Temple and Schur bounds for Fe₄ as a sulfide-bridged chain

All 4 sites are Fe³⁺ (s = 5/2). H = Σ J Sᵢ·Sⱼ over 3 bonds (model values, cm⁻¹):
J = 300 on 1–2, 2–3
J = 250 on 3–4
Bound E(S), the lowest energy of total spin S, and find the ground state's spin.

Bounds are rounded outwards (lower ones down, upper ones up), and the squared elements w and the terms of Schur's sum are rounded up. Errors and differences come from the printed numbers.

With S(…) summing spins, H is H₀ = 300 S(1,3)·S₂ plus V = 250 S₃·S₄. If S(1,3) and S(1,2,3) have spins a and b, H₀ has Kambe's levels ε = −150 a(a+1) + 150 b(b+1) − 1312.5. Also 250 S₃·S₄ ≥ −250×(5/2)×(5/2 + 1) = −2187.5.

By Weyl, a sector's nth level is at least its nth ε − 2187.5; ρ is this bound for n = 2. Its first Kambe state has ⟨H⟩ = η ≥ E, where each bond of V adds J × projection factors × the dot product of the groups it joins. V's squared elements w to other states follow from 6j symbols, and only nonzero ones are listed. Temple gives E ≥ η − Σw/(ρ − η) if η < ρ. The Schur complement gives E ≥ L if L < ρ and Σ w/(ε − 2187.5 − L) ≤ η − L.

S = 0, 6 multiplets: (a, b) = (5, 5/2) at ε = −4500, (4, 5/2) at −3000, (3, 5/2) at −1800, (2, 5/2) at −900, …
  η = −4500 + 250×(6/7)×(−35/4) = −6375, and ρ = −5187.5.
  To (4, 5/2) at −3000: w = 250²×275/144 < 119358
  Temple: E ≥ −6375 − 119358/1187.5 ≥ −6475.6.
  Schur: L = −6468.2 works, as 119358/1280.7 ≤ 93.2 ≤ 93.2.

S = 1, 15 multiplets: (a, b) = (5, 5/2) at ε = −4500, (4, 3/2) at −3750, (5, 7/2) at −3450, (4, 5/2) at −3000, …
  η = −4500 + 250×(6/7)×(−31/4) = −43125/7, between −6160.72 and −6160.71, and ρ = −5937.5.
  To (4, 3/2) at −3750: w = 250²×77/54 < 89121
  To (5, 7/2) at −3450: w = 250²×75/98 < 47832
  To (4, 5/2) at −3000: w = 250²×10571/7056 < 93635
  To (4, 7/2) at −1950: w = 250²×25/2646 < 590.6
  Temple: E ≥ −6160.72 − 231178.6/223.21 ≥ −7196.5, worse than Weyl's −6687.5.
  Schur: L = −6462.3 works, as 89121/524.8 + 47832/824.8 + 93635/1274.8 + 590.6/2324.8 ≤ 169.82 + 58 + 73.46 + 0.26 = 301.54 ≤ 301.58.

S = 2, 21 multiplets: (a, b) = (5, 5/2) at ε = −4500, (4, 3/2) at −3750, (5, 7/2) at −3450, (3, 1/2) at −3000, …
  η = −4500 + 250×(6/7)×(−23/4) = −40125/7, between −5732.15 and −5732.14, and ρ = −5937.5.
  To (4, 3/2) at −3750: w = 250²×11/3 < 229167
  To (5, 7/2) at −3450: w = 250²×405/196 < 129146
  To (4, 5/2) at −3000: w = 250²×5819/7056 < 51544
  To (4, 7/2) at −1950: w = 250²×5/196 < 1595
  Temple fails, as η ≥ ρ.
  Schur: L = −6417.7 works, as 229167/480.2 + 129146/780.2 + 51544/1230.2 + 1595/2280.2 ≤ 477.24 + 165.53 + 41.9 + 0.7 = 685.37 ≤ 685.55.

S = 3, 24 multiplets: (a, b) = (5, 5/2) at ε = −4500, (4, 3/2) at −3750, (5, 7/2) at −3450, (3, 1/2) at −3000, …
  η = −4500 + 250×(6/7)×(−11/4) = −35625/7, between −5089.29 and −5089.28, and ρ = −5937.5.
  To (4, 3/2) at −3750: w = 250²×11/2 = 343750
  To (5, 7/2) at −3450: w = 250²×675/196 < 215243
  To (4, 5/2) at −3000: w = 250²×1331/7056 < 11790
  To (4, 7/2) at −1950: w = 250²×25/588 < 2658
  Temple fails, as η ≥ ρ.
  Schur: L = −6318.7 works, as 343750/381.2 + 215243/681.2 + 11790/1131.2 + 2658/2181.2 ≤ 901.76 + 315.98 + 10.43 + 1.22 = 1229.39 ≤ 1229.41.

Diagonalization certifies −6432.488 ≤ E(0) ≤ −6432.487. Errors from that upper end, relative to η − E ≈ −6375 + 6432.487 = 57.487, with Schur and Ritz keeping the lowest Kambe states exactly:
  Weyl: ≥ −6687.5 (444%)
  Temple: ≥ −6475.6 (75%)
  1 state: ≥ −6468.2 (62%), ≤ −6375 (100%)
  2 states: ≥ −6434.1 (2.8%), ≤ −6429.7 (4.8%)
  3 states: ≥ −6432.544 (0.099%), ≤ −6432.37 (0.20%)
  5 states: ≥ −6432.488 (<0.01%), ≤ −6432.486 (<0.01%)
Second-order perturbation theory, −6375 − 119358/1500 ≈ −6454.6, is too low by 38% of η − E.

For other spins Weyl gives E(4) ≥ −6687.5 from (5, 5/2), E(5) ≥ −6687.5 from (5, 5/2), E(6) ≥ −5637.5 from (5, 7/2), and no less for the rest. Schur improves that to E(4) ≥ −6161.3 and E(5) ≥ −5725.4. That leaves S = 0 and 1 open. With every sector diagonalized, E(0) ≤ −6432.487 and any other spin has E ≥ −6304.32, so 0 is lowest, by at least 128.167 cm⁻¹.